Is the CCSD density matrix that of any state? PPO with P1–P2 at 2.3 Å, (12e, 10o)

The model geometry is linear, with these bond lengths in Å: P1–O 1.48; P1–P2 1.88. From there P1–P2 is set to 2.3 Å, the pieces moving rigidly. H is the Coulomb Hamiltonian of 12 electrons in the 10 natural orbitals of a ¹A₁ CASSCF/cc-pVDZ solution, with 13 inner orbitals (9 a₁, 2 b₁, 2 b₂) kept full. This finite model is defined by its integrals in double precision, and its lower bounds say nothing about the continuum.

Orbitals (C2v labels; main atomic weights):
1 (a₁): σ(P1–O); O 2p 46%, P1 3s 40%
2 (b₁), 3 (b₂): π(P1–O); O 2p 58%, P1 3p 36%
4 (a₁): σ(P1–O, P1–P2); O 2p 27%, P1 3p 24%, P2 3p 22%
5 (b₁), 6 (b₂): mixed π; P2 3p 64%, O 2p 22%
7 (b₁), 8 (b₂): π*(P1–O, P1–P2); P1 3p 52%, P2 3p 30%
9 (a₁): σ*(P1–O, P1–P2); P2 3p 50%, P1 3s 25%
10 (a₁): σ*(P1–O, P1–P2); P1 3p 38%, P2 3p 18%, non-valence 25%

The determinant Φ with occupations |2222220000⟩ lies at −756.1919 hartree. E is H's lowest singlet eigenvalue, in millihartree (mEh) from there, and −E will be called the correlation energy. Which positivity conditions do the CCSD moments break, and does that take the CCSD energy below E?

Energy bounds are rounded outwards (lower ones down, upper ones up), and the Hartree–Fock, MP2, CCSD and CCSD(T) energies towards E. The bounds' gaps, and the percentages that follow, come from the printed numbers.

⟨H⟩ is linear in the one- and two-electron density matrices (the moments), so its minimum under conditions that every state obeys is a lower bound, here certified in interval arithmetic. The minimizing moments are called the optimum. With annihilators a, occupations n = a†a and their total N, ⟨B†B⟩ ≥ 0 for any linear combination B of monomials aa (D), a†a† (Q) or a†a (G). For aaa (T1) or a†aa (T2), the three-electron terms cancel in ⟨B†B + BB†⟩ ≥ 0. The moments are spin-invariant, and obey the sum rules ⟨X(N − 12)⟩ = ⟨XS_z⟩ = 0 for X = 1 or a†a.

Full CI (3,588 ¹A₁ functions) gives a state Ψ with the leading weights |2222220000⟩ 0.836, |2222111100⟩ 0.026, |2222022000⟩ 0.015, |2222200200⟩ 0.015, |2221121010⟩ 0.014, |2221210110⟩ 0.014. Ψ proves E ≤ −182.74 and is numerically exact, so a lower bound's gap to that is its own slack. MP2, CCSD (iterated from the CISD amplitudes) and CCSD(T) are floating-point values for the same H, on the restricted Hartree–Fock solution that Φ relaxes to. Its HOMO–LUMO gap is 0.38 hartree. In mEh from Φ, it lies at −7.86, MP2 at −171.39, CCSD at −166.20 and CCSD(T) at −182.67.

The CCSD moments are symmetrized matrix elements between its left (Λ) and right states. They obey the sum rules and give its energy, but since the two states differ, squares need not be positive. Like the optima, they are uncertified. In this selection, n with no arrow counts both spins, and S is an orbital's spin.
rounded mean of | Ψ | CCSD | DQG+T1+T2 | DQG
n₁ | 1.975 | 1.978 | 1.973 | 1.964
n₂, n₃ | 1.961 | 1.974 | 1.959 | 1.945
n₄ | 1.936 | 1.944 | 1.933 | 1.929
n₅, n₆ | 1.904 | 1.934 | 1.897 | 1.874
n₇, n₈ | 0.131 | 0.088 | 0.138 | 0.153
n₉ | 0.079 | 0.067 | 0.086 | 0.136
n₁₀ | 0.019 | 0.019 | 0.020 | 0.028
a†₇↑a†₇↓a₅↓a₅↑ | −0.124 | −0.109 | −0.126 | −0.154
a†₇↑a†₇↓a₂↓a₂↑ | −0.073 | −0.065 | −0.075 | −0.096
a†₉↑a†₉↓a₄↓a₄↑ | −0.072 | −0.065 | −0.073 | −0.099
S₅·S₇ | −0.032 | −0.024 | −0.032 | −0.031
S₄·S₉ | −0.022 | −0.020 | −0.022 | −0.019

An eigenvalue is the least value of a condition's mean square over B with coefficients of norm 1. For the CCSD moments:
condition | eigenvalue | its operator B
D | −0.00033 | 0.71 a₈↓a₇↑ + 0.71 a₈↑a₇↓ + …
Q | −0.00048 | 0.63 a†₅↑a†₆↓ − 0.63 a†₅↓a†₆↑ − 0.30 a†₂↑a†₃↓ + 0.30 a†₂↓a†₃↑ + …
G | −0.00060 | 0.42 a†₄↑a₁₀↑ + 0.42 a†₄↓a₁₀↓ − 0.32 a†₄↑a₉↑ − 0.32 a†₄↓a₉↓ + 0.28 a†₂↑a₇↑ + …
T1 | −0.00026 | 0.74 a₇↓a₇↑a₂↑ − 0.41 a₈↑a₇↓a₃↑ + 0.25 a₉↑a₇↓a₁↑ + 0.24 a₈↓a₇↑a₃↑ + 0.17 a₈↑a₇↑a₃↓ + …
T2 | −0.00050 | 0.39 n₈↓a₈↑ + 0.23 a†₂↑a₇↑a₃↑ − 0.22 a†₅↑a₇↑a₆↑ + 0.22 n₇↓a₈↑ + 0.21 a†₃↓a₈↓a₃↑ + …

CCSD violates D, for example on orbitals 2, 3 [π(P1–O)], 5, 6 [mixed π] and 7, 8 [π*(P1–O, P1–P2)]. Take B₁ = a₃↑a₂↑, B₂ = a₆↑a₅↑ and B₃ = a₈↑a₇↑.
rounded mean of | Ψ | CCSD
B₁†B₁ = n₂↑n₃↑ | 0.96355 | 0.97517
B₂†B₂ = n₅↑n₆↑ | 0.91269 | 0.93694
B₃†B₃ = n₇↑n₈↑ | 0.01402 | 0.00389
B₁†B₂ = a†₂↑a†₃↑a₆↑a₅↑ | −0.00177 | −0.00169
B₁†B₃ = a†₂↑a†₃↑a₈↑a₇↑ | −0.03617 | −0.03039
B₂†B₃ = a†₅↑a†₆↑a₈↑a₇↑ | 0.06708 | 0.05446
For B = B₁ − 2B₂ + 30B₃, the last column gives ⟨B†B⟩ = 0.97517 + 4×0.93694 + 900×0.00389 + 4×0.00169 − 60×0.03039 − 120×0.05446 = −0.12791, against 7.01959 in Ψ.

CCSD violates Q, for example on orbitals 5, 6 [mixed π] and 7, 8 [π*(P1–O, P1–P2)]. Take B₁ = a†₇↑a†₈↑ and B₂ = a†₅↑a†₆↑.
rounded mean of | Ψ | CCSD
B₁†B₁ = (1−n₇↑)(1−n₈↑) = 1 − n₇↑ − n₈↑ + n₇↑n₈↑ | 0.88290 | 0.91629
B₂†B₂ = (1−n₅↑)(1−n₆↑) = 1 − n₅↑ − n₆↑ + n₅↑n₆↑ | 0.00891 | 0.00296
B₁†B₂ = a₈↑a₇↑a†₅↑a†₆↑ = a†₅↑a†₆↑a₈↑a₇↑ | 0.06708 | 0.05446
In the last column the cross term's size exceeds the Cauchy–Schwarz limit √(0.91629×0.00296) = 0.05208. For B = B₁ − 15B₂, ⟨B†B⟩ = 0.91629 + 225×0.00296 − 30×0.05446 = −0.05151, against 0.87525 in Ψ.

CCSD violates G, for example on orbitals 5, 6 [mixed π] and 7, 8 [π*(P1–O, P1–P2)]. Take B₁ = a†₇↑a₆↓ and B₂ = a†₅↑a₈↓.
rounded mean of | Ψ | CCSD
B₁†B₁ = n₆↓(1−n₇↑) = n₆↓ − n₆↓n₇↑ | 0.90041 | 0.92922
B₂†B₂ = (1−n₅↑)n₈↓ = n₈↓ − n₅↑n₈↓ | 0.01408 | 0.00604
B₁†B₂ = a†₆↓a₇↑a†₅↑a₈↓ = −a†₅↑a†₆↓a₈↓a₇↑ | −0.09038 | −0.07617
In the last column the cross term's size exceeds the Cauchy–Schwarz limit √(0.92922×0.00604) = 0.07492. For B = B₁ + 11B₂, ⟨B†B⟩ = 0.92922 + 121×0.00604 − 22×0.07617 = −0.01568, against 0.61573 in Ψ.

The lower bounds L are:
conditions | L | gap over −E | seconds
DQ | −1813.94 | 893% | 0.5
DQG | −210.91 | 15% | 0.6
DQG+T1 | −203.80 | 12% | 1.4
DQG+T1+T2 | −185.31 | 1.4% | 12
Each comes with an identity ⟨H⟩ − L = a sum of squares, which holds for any moments that obey the sum rules. Split by condition, the certificates found give, in mEh:
certificate | moments | D | Q | G | T1 | T2 | rounding | ⟨H⟩ − L
DQ | Ψ | 454.38 | 1176.80 | – | – | – | 0.02 | 1631.20
DQ | CCSD | 453.51 | 1194.23 | – | – | – | 0.00 | 1647.74
DQG | Ψ | 1.46 | 8.85 | 17.83 | – | – | 0.03 | 28.17
DQG | CCSD | 1.33 | 9.44 | 33.94 | – | – | 0.00 | 44.71
DQG+T1 | Ψ | 0.29 | 3.54 | 9.37 | 7.85 | – | 0.01 | 21.06
DQG+T1 | CCSD | 0.28 | 4.63 | 26.17 | 6.51 | – | 0.01 | 37.60
DQG+T1+T2 | Ψ | 0.00 | 0.10 | 0.62 | 0.00 | 1.83 | 0.02 | 2.57
DQG+T1+T2 | CCSD | 0.00 | 0.25 | 3.95 | 0.00 | 14.90 | 0.01 | 19.11

CCSD is at least 16.54 mEh above E (about 9.1% of −E), although no state has its moments. CCSD(T) is at least 0.07 mEh above E (about 0.038% of −E). MP2 is at least 11.35 mEh above E (about 6.2% of −E).